Frustrated array of π junctions at offset charge 1/2 on the kagome bilayer: moment bootstrap

On the infinite kagome bilayer (one layer directly above the other), each site has a phase θ and an integer charge n = −i∂/∂θ. A site has 4 in-plane bonds and 1 interlayer bond. With ν = n − 1/2 and θ_ij = θ_i − θ_j,
H = ½ Σ ν_i² + 0.2 Σ_in-plane cos θ_ij + 0.05 Σ_interlayer cos θ_ij.
Bound the ground-state energy per site, e.

Bounds and proved ranges are rounded outwards (lower ends down, upper ends up). Gaps come from the rounded bounds.

A first lower bound is an uncertainty relation. Let C + iS = −0.2 Σ_in-plane exp i(θ − θ_j) − 0.05 exp i(θ − θ_interlayer) around a site, so that C² + S² ≤ 0.7225. For A = ν − i(0.6)S, A†A ≥ 0 reads ν² ≥ 0.6C − 0.36S². A site's energy is at least ½ν² − ½C ≥ 0.18C² − 0.2C − 0.13005, so e ≥ −0.186. Using instead ν² ≥ 1/4 and C ≤ 0.85 gives −0.3.

Trial states give the upper bounds 0.0552 from a mean-field product with ⟨n⟩ = 0.50 and |⟨exp iθ⟩| = 0.61; 0.0503 from a product of clusters of 3 sites.

The bootstrap works with the moments of a large periodic lattice's ground state, which stays a ground state when averaged over the space group, complex conjugation, the global phase and (θ, ν) → (−θ, −ν). Let 1 be a neighbour of site 0 across an in-plane bond and 2 be a neighbour across an interlayer bond, with a prime for another such neighbour, and average over the choices. Products are Weyl-ordered. Then
e = ½⟨ν²⟩ + 0.4⟨cos(θ₀ − θ₁)⟩ + 0.025⟨cos(θ₀ − θ₂)⟩.
Minimizing this under constraints that the ground state obeys gives a lower bound. For any operators O, the matrix ⟨O†O′⟩ is positive (positivity), and ⟨[H, O]⟩ = 0 (stationarity). As no O can lower the energy, the matrix G(O, O′) = ½⟨O†[H, O′] + O′†[H, O]⟩ is positive too (stability). For example,
⟨[H, ν₀ exp i(θ₀ − θ₁)]⟩ = 0.1 + 0.3⟨cos(θ₁ − θ₁′)⟩ + 0.025⟨cos(θ₁ − θ₂)⟩ − ⟨ν₀ν₁ cos(θ₀ − θ₁)⟩ + ⟨ν₀² cos(θ₀ − θ₁)⟩ − 0.1⟨cos(2θ₀ − 2θ₁)⟩ − 0.3⟨cos(2θ₀ − θ₁ − θ₁′)⟩ − 0.025⟨cos(2θ₀ − θ₁ − θ₂)⟩ = 0
⟨[H, ν₀ exp i(θ₀ − θ₂)]⟩ = 0.025 + 0.4⟨cos(θ₁ − θ₂)⟩ − ⟨ν₀ν₂ cos(θ₀ − θ₂)⟩ + ⟨ν₀² cos(θ₀ − θ₂)⟩ − 0.025⟨cos(2θ₀ − 2θ₂)⟩ − 0.4⟨cos(2θ₀ − θ₁ − θ₂)⟩ = 0
G(ν, ν) = −0.4⟨cos(θ₀ − θ₁)⟩ − 0.025⟨cos(θ₀ − θ₂)⟩
G(exp(iθ), exp(iθ)) = 1/2
G(ν exp(iθ), ν exp(iθ)) = 1/8 + (3/2)⟨ν²⟩ − 0.4⟨cos(θ₀ − θ₁)⟩ − 0.025⟨cos(θ₀ − θ₂)⟩
G(exp(iθ), ν exp(iθ)) = 1/4 + ⟨ν²⟩

The first rung is positivity for the operators 1, ν₀, and ν_j and exp ±iθ_0j for the 5 neighbours j of site 0. Later rungs add stationarity and stability, which grow with the moments in use, and these groups of operators (not counting any that the first rung has):
phases (18 operators): exp iθ within two steps
far (48 operators): ν and exp iθ_ij on bonds with an end within one step
two-step (44 operators): exp iθ_ik for two-step paths ijk that contain site 0
doubles (70 operators): exp 2iθ_ij on bonds at site 0, and exp ±i(θ_ji + θ_jk) for paths ijk that contain site 0
kicks (32 operators): exp iθ_i times 1, ν_i, ν_j or exp iθ_ij on the same bonds
currents (20 operators): ν_i exp ±iθ_ij there
integers: ⟨O†N(N − 1)O′⟩ is positive for phase factors O, as N = n₀ or n₀ + n_j is a whole number
Each dual certificate is checked in interval arithmetic. Its residual is controlled by a priori bounds from ⟨ν²⟩ ≤ 1.2, which holds because e is at most the energy of n = 0.

Each row keeps the earlier constraints. Where there was a choice, the first column shows the gap that each candidate would leave, and the best was taken. Gaps to 0.0503 are relative to the best trial state's gain over the state n = 0, which is 1/8 − 0.0503 = 0.0747.
gap if added | added | moments | largest matrix | e ≥ | gap | seconds (other candidates excluded)
– | first rung | 17 | 17 | −0.0791 | 173% | 0.02
phases 173%, far 169%, two-step 149%, doubles 143%, kicks 130%, currents 131%, integers 120%, stationarity 173%, stability 173% | integers | 105 | 17 | −0.0397 | 120% | 0.04
phases 120%, far 116%, two-step 99%, doubles 92%, kicks 69%, currents 76%, stationarity 120%, stability 120% | kicks | 126 | 32 | −0.0014 | 69% | 0.06
phases 64%, far 67%, two-step 67%, doubles 66%, currents 65%, stationarity 65%, stability 68% | phases | 157 | 44 | 0.0024 | 64% | 0.08
far 63%, two-step 63%, doubles 62%, currents 57%, stationarity 59%, stability 64% | currents | 161 | 44 | 0.0074 | 57% | 0.1
far 53%, two-step 52%, doubles 53%, stationarity 55%, stability 55% | two-step | 545 | 81 | 0.0118 | 52% | 0.5
far 50%, doubles 45%, stationarity 50%, stability 48% | doubles | 957 | 151 | 0.0164 | 45% | 2
far 45%, stationarity 43%, stability 44% | stationarity | 957 | 151 | 0.0181 | 43% | 2
far 42%, stability 42% | far | 1219 | 195 | 0.0189 | 42% | 3
– | stability | 1840 | 195 | 0.0198 | 41% | 15
The last rung has 112 stationarity equations. Its gap is 117% without integers, 50% without currents, 44% without doubles, 43% without two-step, 42% without far, 42% without stationarity, 42% without stability and still 41% without kicks or without phases.

Some optimal moments of the first and last rungs follow. They are uncertified, and quantities at an optimum use their unrounded values. Extremizing a moment on the last rung, with the energy held below the best trial state's, proves a range for it. A dash marks a first-rung moment that isn't in e, or a range that wasn't calculated.
moment | first rung | last rung | proved range
⟨ν²⟩ | 0.082 | 0.269 | 0.255 to 0.350
⟨cos(θ₀ − θ₁)⟩ | −0.27 | −0.26 | −0.29 to −0.16
⟨cos(θ₀ − θ₂)⟩ | −0.40 | −0.40 | −0.55 to 0.48
⟨ν₀ν₁⟩ | – | −0.050 | –
⟨cos(2θ₀ − 2θ₁)⟩ | – | −0.045 | –
At the last optimum, G(exp(iθ), ν exp(iθ))² ≤ G(exp(iθ), exp(iθ)) G(ν exp(iθ), ν exp(iθ)) reads 0.519² ≤ 0.500 × 0.643. In all, 0.0198 ≤ e ≤ 0.0503.

With integers, kicks, phases, currents and two-step added, at other Josephson couplings:
factor | e ≥ | trial state's e | ⟨ν²⟩
1/4 | 0.099 | 0.110 | 0.249 to 0.284
1/2 | 0.071 | 0.092 | 0.249 to 0.324
2 | −0.121 | −0.050 | 0.24 to 0.57
4 | −0.409 | −0.310 | 0.25 to 0.83